Local energies of the spin-(½, 1) XYZ bond-alternating chain

Each cell n ∈ ℤ has spins aₙ and bₙ of lengths ½ and 1 (ħ = 1), and

H = Σₙ [aˣₙbˣₙ + 0.75 aʸₙbʸₙ + 2 (aᶻₙbᶻₙ + bˣₙaˣₙ₊₁) + 1.5 bʸₙaʸₙ₊₁ + 4 bᶻₙaᶻₙ₊₁].

Bound the ground-state energy per cell, e, by Barta's inequality with Jastrow functions.

Bounds are rounded outwards (lower ones down, upper ones and ⟨H⟩ up). Gaps come from the printed bounds.

Turning every aₙ by π about z leaves no positive off-diagonal element. The ground state is then nonnegative, so for any ψ > 0, e is an average of the local energy Hψ/ψ per cell over configurations, and at least its minimum. For spins of length s and z component m, put ψ = φ Π √binomial(2s, s + m). A step from m to m ± 1 then contributes s ∓ m in place of a square root. A pattern lists the sites in the order a₁, b₁, a₂, … and repeats. In patterns, +, 0 and − are m = 1, 0 and −1.

For φ = 1 the local energy is 2.625 on ↑+, −1.5 on ↑0, −5.625 on ↑−, 0.5625 on ↑+↑0, −2.875 on ↑+↓− and −3.5625 on ↑0↑−, and a search of all patterns finds nothing lower than −5.625.

For φ = Πₙ u^((bᶻₙ)²), lowering aᶻₙ and lowering bᶻₙ multiplies φ by u^(−2bᶻₙ + 1); lowering aᶻₙ and raising bᶻₙ, by u^(2bᶻₙ + 1); lowering bᶻₙ and lowering aᶻₙ₊₁, by u^(−2bᶻₙ + 1); lowering bᶻₙ and raising aᶻₙ₊₁, by u^(−2bᶻₙ + 1) (with the values before the move).

pattern | local energy | at u = 5/2
↑+ | 3 − 0.375u⁻¹ | 2.8500
↑0 | −1.5u | −3.7500
↑− | −3 − 2.625u⁻¹ | −4.0500
↑+↑0 | 1.5 − 0.1875u⁻¹ − 0.75u | −0.4500
↑0↑− | −1.5 − 1.3125u⁻¹ − 0.75u | −3.9000

Each piece of the local energy depends on at most two consecutive spins, so a configuration is a path through overlapping words, and the lowest is a cycle. The table shows a few, including the lowest from a search of them all, the pattern ↑−, so e ≥ −4.05.

For φ = Πₙ u^(2 aᶻₙbᶻₙ) v^(2 bᶻₙaᶻₙ₊₁), lowering aᶻₙ and lowering bᶻₙ multiplies φ by u^(−2bᶻₙ + 1) v^(−2bᶻₙ₋₁ − 2aᶻₙ₊₁); lowering aᶻₙ and raising bᶻₙ, by u^(−2bᶻₙ − 1) v^(−2bᶻₙ₋₁ + 2aᶻₙ₊₁); lowering bᶻₙ and lowering aᶻₙ₊₁, by u^(−2aᶻₙ − 2bᶻₙ₊₁) v^(−2bᶻₙ + 1); lowering bᶻₙ and raising aᶻₙ₊₁, by u^(−2aᶻₙ + 2bᶻₙ₊₁) v^(2bᶻₙ − 1).

pattern | local energy | at u = 11/15, v = 8/15
↑+ | 3 − 0.25u⁻³v⁻¹ − 0.125u⁻¹v⁻³ | 0.6878
↑0 | −0.5625u⁻¹v − 0.9375uv⁻¹ | −1.6982
↑− | −3 − 0.875uv³ − 1.75u³v | −3.4654
↑+↑0 | 1.5 − 0.0625u⁻³v − 0.84375u⁻¹v⁻¹ − 0.03125uv⁻³ | −0.8929
↑+↓0 | −0.5 − 0.4375u⁻³v⁻¹ − 1.21875u⁻¹v − 0.03125uv³ | −3.4699
↑0↓0 | −1.3125u⁻¹v⁻¹ − 0.1875uv | −3.4292
↑−↓+ | 1 − 0.875uv⁻³ − 0.25u³v⁻¹ | −3.4146

With words of four spins, the search finds no cycle below the pattern ↑+↓0, so e ≥ −3.4699.

A matrix-product state of bond dimension 16 gives e ≤ −3.35119. Each row below optimizes one factor for every product of z components of its type and of even degree. Distances count places in the order above. The factors printed above were simplified, so a row of the same type can do better. A gap is the distance to −3.35119 as a fraction of |e| ≈ 3.35119.

products | factors | e ≥ | gap | some lowest patterns | ⟨H⟩ in ψ | time
one site | 1 | −3.988 | 19% | ↑0, ↑−, ↓+ | −0.988 | 0.01 s
pairs, distance ≤ 1 | 3 | −3.463 | 3.3% | ↑−, ↓+, ↑+↓0 | −2.852 | 0.01 s
pairs, distance ≤ 2 | 5 | −3.402 | 1.5% | ↑−, ↓+, ↑+↓0 | −2.616 | 0.01 s
pairs, distance ≤ 3 | 7 | −3.390 | 1.2% | ↑−, ↓+, ↑+↓+↓0 | −2.848 | 0.06 s
pairs, distance ≤ 4 | 9 | −3.378 | 0.80% | ↑−, ↓+, ↑+↓+↓0 | −2.845 | 0.3 s
degree ≤ 4, distance ≤ 2 | 9 | −3.375 | 0.71% | ↑0, ↑−, ↓+ | −3.041 | 0.08 s
degree ≤ 4, distance ≤ 3 | 19 | −3.363 | 0.35% | ↑+, ↑0, ↑− | −3.051 | 0.4 s

So local energies and that state give −3.363 ≤ e ≤ −3.35119. The lower bound comes from the optimized factors of the row “degree ≤ 4, distance ≤ 3”, by a separate certificate that is not printed. For comparison, locally translation-invariant density matrices on six spins give e ≥ −3.35172 (0.5 s), a gap of 0.00053, which is 22 times narrower than the 0.01181 of local energies. Altogether, with those density matrices, −3.35172 ≤ e ≤ −3.35119.